Two strictly correlated electrons in a super-Gaussian cloud with a dome-shaped core

In continuous three-dimensional space, two electrons have a density ρ that is the sum of a part ∝ (1 − r²/4) for r < 2, holding 0.8, and a part ∝ exp(−r³/8), holding 1.2. Pairs at distance d repel with w = 1/d. V is the least mean repulsion of any plan, a joint distribution of the two positions with density ρ.

Bounds on the repulsion are rounded outwards (lower ones down, upper ones up). Gaps come from the printed numbers.

The distance is at most r₁ + r₂, with equality on opposite sides of the centre. Its mean is therefore at most ∫rρ ≈ 0.8·1.25 + 1.2·1.786 ≈ 3.143, and as w is falling and convex, V ≥ w(∫rρ) ≥ 0.318. Placing the second electron at −r₁ gives V ≤ ∫ρ/(4r) ≤ 0.391. Convexity also makes it best to match small radii with large ones, since swapping partners brings two distances closer together whenever one pair has both larger radii. With N(r) the mean number within r, the optimal plan has N(r₁) = t and N(r₂) = 2 − t, for t uniform in (0, 1). The two radii meet at r = 1.52.

To bound its energy, cut t into K equal slices. Since w is convex, a pair's mean repulsion in a slice is at least w at its mean distance (Jensen), and at most the chord of w there, drawn across all distances that the positions' ranges allow (w at the least, if they are unbounded). For K = 5, with the chords from unrounded radii:
t | inner radius | outer radius | mean distance | repulsion ≥ | ≤
0 to 0.2 | 0 to 0.814 | 2.43 to ∞ | 0.605 + 2.78 | 0.295 | 0.412
0.2 to 0.4 | 0.814 to 1.05 | 2.06 to 2.43 | 0.9381 + 2.235 | 0.315 | 0.318
0.4 to 0.6 | 1.05 to 1.22 | 1.83 to 2.06 | 1.14 + 1.93 | 0.325 | 0.328
0.6 to 0.8 | 1.22 to 1.38 | 1.66 to 1.83 | 1.30 + 1.74 | 0.328 | 0.330
0.8 to 1 | 1.38 to 1.52 | 1.52 to 1.66 | 1.45 + 1.59 | 0.328 | 0.330

Averaging over the slices, with the last upper bound standing for V in gap/V:
K | V ≥ | V ≤ | gap/V | time
1 | 0.318 | 0.658 | 107% | <0.01 s
2 | 0.318 | 0.427 | 34% | <0.01 s
5 | 0.3182 | 0.3436 | 8.0% | 0.01 s
20 | 0.3187 | 0.3220 | 1.0% | 0.03 s
100 | 0.31879 | 0.31914 | 0.11% | 0.1 s
500 | 0.318793 | 0.318836 | 0.013% | 0.6 s

The dual certificate is the Kantorovich potential u, with u′(r) = w′(r + f), where f is the partner's radius, and u(∞) = 0. Then u(r₁) + u(r₂) − w(d) is greatest on the plan, where it equals 0.602, so V = ∫ρu − 0.602. Uncertified values:
r | N(r) | f | w(r + f) | u(r) | u(f)
0.29 | 0.010 | 3.379 | 0.273 | 0.584 | 0.291
0.5 | 0.049 | 2.95 | 0.290 | 0.568 | 0.325
0.74 | 0.152 | 2.55 | 0.304 | 0.546 | 0.360
0.94 | 0.298 | 2.23 | 0.315 | 0.527 | 0.390
1.1 | 0.456 | 1.98 | 0.325 | 0.511 | 0.416
1.2 | 0.572 | 1.85 | 0.328 | 0.500 | 0.430
1.3 | 0.698 | 1.74 | 0.329 | 0.489 | 0.441
1.4 | 0.833 | 1.64 | 0.329 | 0.479 | 0.453
1.6 | 1.112 | 1.44 | 0.329 | 0.457 | 0.474
1.7 | 1.246 | 1.34 | 0.329 | 0.446 | 0.485
2.1 | 1.623 | 1.024 | 0.320 | 0.404 | 0.519
2.6 | 1.867 | 0.707 | 0.302 | 0.355 | 0.549